Quantum bond vibrations in a C₁₈H₁₂⁺ skeleton with two five-membered rings, one six-membered ring and one eight-membered ring

In a Su–Schrieffer–Heeger model without Coulomb terms, 17 π electrons in all, each of spin ½, move on 18 carbon atoms, bonded along 1–2–3–4–5–1, 2–9–10–11–12–8–9, 3–6–7–8, 6–18–17–16–15–14–13–7. The one-electron matrix h has −t on each of the 21 bonds, and each t is the coordinate of its own untruncated oscillator, with the potential (t − 1)²/κ and the quantum ω. In units of an unstrained bond's hopping, κ = 0.4 and ω = 0.05. Enclose the ground energy E, counted from the free oscillators' zero-point energy.

Bounds are rounded outwards (lower ones down, upper ones up), and both terms of a bond's energy are rounded so as to lower it. The tables' gaps come from the printed numbers.

At t = 1, det(x + h) = (x − 1)(x⁸ − 2x⁷ − 8x⁶ + 13x⁵ + 22x⁴ − 25x³ − 21x² + 13x + 1)(x⁹ + 3x⁸ − 6x⁷ − 21x⁶ + 9x⁵ + 43x⁴ − 4x³ − 26x² + 4x + 1). The occupied Hückel levels are −2.545, −1.969, −1.968, −1.535, −1.430, −1.000, −0.803, −0.554, −0.313, the last singly, which before rounding give −23.923. A Lewis structure that doubles 1–5, 2–9, 3–4, 6–18, 7–13, 8–12, 10–11, 14–15, at t = 1.4, gives E ≤ −8·2.4 = −19.2.

At any geometry the electrons' energy is at least −tr|X| − μ, with X = h − μ, and tr|X| ≤ tr(A + XA⁻¹X)/2 for every matrix A > 0. That is quadratic in the t's, so H lies above a set of softened harmonic oscillators. For μ = 0 and a diagonal A, each atom adds −A/2. A bond gains −ct², with c the mean of 1/A on its two atoms, and its ground energy is −c/(1 − κc) + (ω/2)(√(1 − κc) − 1).
A = 1.9, as in McClelland's bound, gives E ≥ −18·0.95 − 21(0.6667 + 0.0028) = −31.1595. Better, take A = 1.8 on the twelve atoms with two bonds and 2.1 on the six atoms with three bonds:
nine bonds of type 2–2: c = 5/9, 1 − κc = 7/9, energy −0.7143 − 0.003
six bonds of type 2–3: c = 65/126, 1 − κc = 50/63, energy −0.65 − 0.0028
six bonds of type 3–3: c = 10/21, 1 − κc = 17/21, energy −0.5883 − 0.0026
So E ≥ −(12·1.8 + 6·2.1)/2 − 9·0.7173 − 6·0.6528 − 6·0.5909 = −31.0179.

From above, relaxing the bonds to t = 1 + κp, with p the bond order, moves the levels to −3.08, −2.43, −2.42, −1.89, −1.79, −1.24, −1.01, −0.70, −0.36, at an elastic cost of 2.778. From the unrounded levels, that determinant gives E ≤ −26.696, and mixing in states with one phonon and one electron–hole pair gives E ≤ −26.725 (20 ms). The tables give upper minus lower bound relative to the upper bound's gain over Hückel, here 2.802. The choice A = |X|, with μ at the Fermi level, makes the inequality exact at one geometry, but here μ lies on the half-filled level, so |X| is singular. The first two rows are worked above, and the last bound is a separate certificate with a full matrix A.
A | E ≥ | gap
a number | −31.1595 | 158%
by number of bonds | −31.0179 | 153%
optimized (10 ms) | −26.927 | 7.2%

The optimized A leaves frequencies of 0.35 to 0.90 times ω. Against the determinant it loses 0.231, 34% of that in the potential's minimum and 66% in zero-point energy, while the phonon admixture gains 0.029. Uncertified:
bonds | relaxed t | mean t in the lower bound
1–2, 9–10 | 1.21 | 1.21
1–5, 10–11 | 1.28 | 1.27
2–3, 8–9 | 1.17 | 1.17
2–9 | 1.23 | 1.22
3–4, 8–12, 14–15, 16–17 | 1.23 | 1.23
3–6, 6–18, 7–8, 7–13 | 1.22 | 1.22
4–5, 11–12 | 1.24 | 1.24
6–7 | 1.16 | 1.16
13–14, 17–18 | 1.27 | 1.26
15–16 | 1.26 | 1.26

one change | range of relaxed t | E ≥, optimized A | E ≤ | gap
ω = 0.03 | as above | −26.864 | −26.714 | 5.4%
ω = 0.3 | as above | −27.551 | −26.840 | 24%
ω = 0.5 | as above | −27.972 | −26.911 | 36%
ω = 1 | as above | −28.909 | −27.046 | 60%
κ = 0.1 | 1.04 to 1.07 | −24.700 | −24.624 | 11%
κ = 0.2 | 1.08 to 1.14 | −25.446 | −25.324 | 8.7%
κ = 0.3 | 1.12 to 1.21 | −26.187 | −26.025 | 7.7%
κ = 1.2 | 1.42 to 1.84 | −32.977 | −32.335 | 7.6%
κ = 1.5 | 1.48 to 2.12 | −35.361 | −34.447 | 8.7%